Building the Kantorovich potential of five electrons on 12 sites of a body-centred cubic lattice

A finite lattice model has five electrons, at most one per site. With coordinates in units of 1/√3, the sites are A (2,3,0), B (2,5,0), C (1,0,1), D (1,2,1), E (3,2,1), F (1,4,1), G (2,1,2), H (0,3,2), J (2,3,2), K (1,2,3), L (2,3,4), M (3,2,5). The Coulomb pair energy 100/r is rounded to w = 100, 87, 61, 52, 50, 43, 40, 39, 35, 33, 29 at squared distances r² = 1, 4/3, 8/3, 11/3, 4, 16/3, 19/3, 20/3, 8, 9, 35/3. The mean occupations are ρ = A 0.9, B 0.5, C 0.3, D 0.5, E 0.5, F 0.5, G 0.3, H 0.3, J 0.5, K 0.3, L 0.2, M 0.2. A plan is a mixture of configurations (lists of occupied sites) with these means, and V is the least mean repulsion of any plan. No quantum state with these occupations has less.

The pair energies are
   B  C   D   E   F   G   H   J   K   L   M
A 87 52 100 100 100  61  61  87  52  43  33
B    33  52  52 100  39  50  61  40  39  29
C        87  61  43 100  52  52  61  40  35
D            87  87 100 100 100  87  52  39
E                61 100  52 100  61  52  43
F                    52 100 100  61  52  35
G                        61  87 100  61  52
H                            87 100  61  40
J                               100  87  52
K                                   100  61
L                                       100

Given any potential u on the sites, call a configuration's repulsion minus its sum of u its net energy. If c is the lowest of the 792 net energies, averaging gives V ≥ c + Σ u_i ρ_i. Start from the potential of ρ less the one unit of charge nearest the site (its own first), rounded: u = A 310, B 223, C 199, D 333, E 291, F 308, G 275, H 264, J 334, K 262, L 202, M 151. The lowest is BDEFK, with c = 688 − 223 − 333 − 291 − 308 − 262 = −729, so V ≥ −729 + 1394.1 = 665.1.

If every lowest configuration has at most k electrons in a set S, but ρ(S) > k, raising u on S by δ gains δ(ρ(S) − k), until a fuller configuration ties. Each step scans many sets for an S with a large gain. It lists the configurations that are lowest, then one that ties with them soonest and its present net energy.
1. S = ACDEJ has ρ = 2.7 but gets 2 from BDEFK. ACEFK has 3 there, at 652 − 310 − 199 − 291 − 308 − 262 = −718, so δ = 11. Now u = (321, 223, 210, 344, 302, 308, 275, 264, 345, 262, 202, 151), c = −751, V ≥ 672.8.
2. S = ADHL has ρ = 1.9 but gets 1 from ACEFK, BDEFK. ABGHJ has 2 there, at 681 − 321 − 223 − 275 − 264 − 345 = −747, so δ = 4. Now u = (325, 223, 210, 348, 302, 308, 275, 268, 345, 262, 206, 151), c = −755, V ≥ 676.4.
3. S = ABCD has ρ = 2.2 but gets 2 from ABGHJ, ACEFK, ADEFL, BDEFK. ABDJM has 3 there, at 640 − 325 − 223 − 348 − 345 − 151 = −752, so δ = 3. Now u = (328, 226, 213, 351, 302, 308, 275, 268, 345, 262, 206, 151), c = −761, V ≥ 677.
4. S = CDH has ρ = 1.1 but gets 1 from ABDJM, ABGHJ, ACEFK, ADEFL, BDEFK. ABCHJ has 2 there, at 622 − 328 − 226 − 213 − 268 − 345 = −758, so δ = 3. Now u = (328, 226, 216, 354, 302, 308, 275, 271, 345, 262, 206, 151), c = −764, V ≥ 677.3.

No set is short now, yet the lowest configurations still can't be mixed into ρ. Maximizing over all potentials at once, a linear program, gives u = (332, 224, 220, 364, 307, 307, 281, 274, 345, 261, 199, 150), c = −775 and V ≥ 677.9. Its lowest configurations do yield a plan, which attains that bound:
probability | configuration | repulsion | sum of u
0.3 | ABGHJ | 87 + 61 + 61 + 87 + 39 + 50 + 61 + 61 + 87 + 87 = 681 | 1456
0.2 | ABDJM | 87 + 100 + 87 + 33 + 52 + 61 + 29 + 100 + 39 + 52 = 640 | 1415
0.2 | ACEFK | 52 + 100 + 100 + 52 + 61 + 43 + 61 + 61 + 61 + 61 = 652 | 1427
0.1 | ADEFK | 100 + 100 + 100 + 52 + 87 + 87 + 87 + 61 + 61 + 61 = 796 | 1571
0.1 | ADEFL | 100 + 100 + 100 + 43 + 87 + 87 + 52 + 61 + 52 + 52 = 734 | 1509
0.1 | CDEFL | 87 + 61 + 43 + 40 + 87 + 87 + 52 + 61 + 52 + 52 = 622 | 1397
Hence V = 0.3·681 + 0.2·640 + 0.2·652 + 0.1·796 + 0.1·734 + 0.1·622 = 677.9, which is 140.56 below the mean field, Σ_{i<j} w_ij ρ_i ρ_j = 818.46. Relative to that 140.56, the gap was 9.1% initially, 3.6% after step 1, 1.1% after step 2, 0.64% after step 3 and 0.43% after step 4.

Since c doesn't depend on ρ, the same u is a tangent bound for every other density:
charge moved | tangent bound | exact | an optimal plan
0.1 from C to B | 677.9 + 0.1·4 = 678.3 | 678.3 | 0.3 ABGHJ + 0.2 ABDJM + 0.2 ACEFK + 0.2 ADEFL + 0.1 BDEFK
0.1 from M to F | 677.9 + 0.1·157 = 693.6 | 694.7 | 0.3 ABGHJ + 0.2 ACEFK + 0.2 ADEFL + 0.1 ABCDJ + 0.1 ADFJM + 0.1 BDEFK
0.3 from H to B | 677.9 − 0.3·50 = 662.9 | 679.9 | 0.2 ABDGJ + 0.2 ABDJM + 0.2 ACEFK + 0.1 ABCEJ + 0.1 ABEFK + 0.1 ABFGL + 0.1 BDEFL
0.4 from D to M | 677.9 − 0.4·214 = 592.3 | 607.5 | 0.3 AEFKM + 0.2 ABGHJ + 0.1 ABCJM + 0.1 ABGHL + 0.1 ACEFL + 0.1 ACFJM + 0.1 BDEJM